A Delsarte–Yudin test of the axes through a regular simplex with 19 vertices as a ground state of 1/r² on ℝP¹⁷

N = 19 undirected axes in ℝ¹⁸ act as classical particles. Two at an angle θ have the distance r = sin θ. The energy E sums 1/r² over all 171 pairs, and E₀ is its minimum. The candidate is the axes through the vectors in ℝ¹⁹ with 1 entry 18 and 18 entries −1, normalized, in the hyperplane of zero sum.

Bounds are rounded outwards (lower ones down, upper ones up).

Each has squared length 342. Moving j of the positive entries, in C(1, j) C(18, j) ways, lowers the dot product by 361j, so the inner product of the unit vectors is 1 − (19/18)j. For axes these inner products are squared.

With t = cos²θ, a pair has f(t) = 1/(1 − t). The zonal polynomials of ℝP¹⁷ are P₁ = (18t − 1)/17, P₂ = (440t² − 120t + 3)/323, P₃ = (4576t³ − 2640t² + 330t − 5)/2261, … Decimals are calculated from unrounded values, and then rounded.
t | partners n | f | P₁ | P₂ | P₃
1/324 | 18 | 324/323 | −1/18 | 107/13122 | −6592/3720087
So E/N = ½ Σ n f = 2916/323. The candidate's structure factors S_k = 1 + Σ n P_k are S₁ = 0, S₂ = 836/729, S₃ = 400159/413343, so it's a 1-design. Any configuration's S_k are sums of squares, and for h = Σ c_k P_k,
2E/N = 19c₀ − h(1) + Σ n (f − h) + Σ_(k≥1) c_k S_k.
A bound needs h ≤ f and c₁, c₂, … ≥ 0.

Equality needs h to touch f at the candidate's value of t, tangentially. That takes degree 1, which the design's strength covers. At t = 1/324, f = 324/323 and f′ = 104976/104329, so the tangent is h = 6480/6137 + (5832/6137) P₁. The slack f − h = (104976/104329)(t − 1/324)²/(1 − t) is nonnegative on [0, 1).

Hence E₀/N ≥ (19c₀ − h(1))/2 = (19 × 6480/6137 − 648/323)/2. Both slack sums vanish exactly on the candidate, so it is a ground state, and 9.027863 ≤ E₀/N ≤ 9.027864. Newton's products have no negative coefficient on P₁, P₂, …, so the proof works for every f with nonnegative derivatives: the candidate is universally optimal in Cohn and Kumar's sense.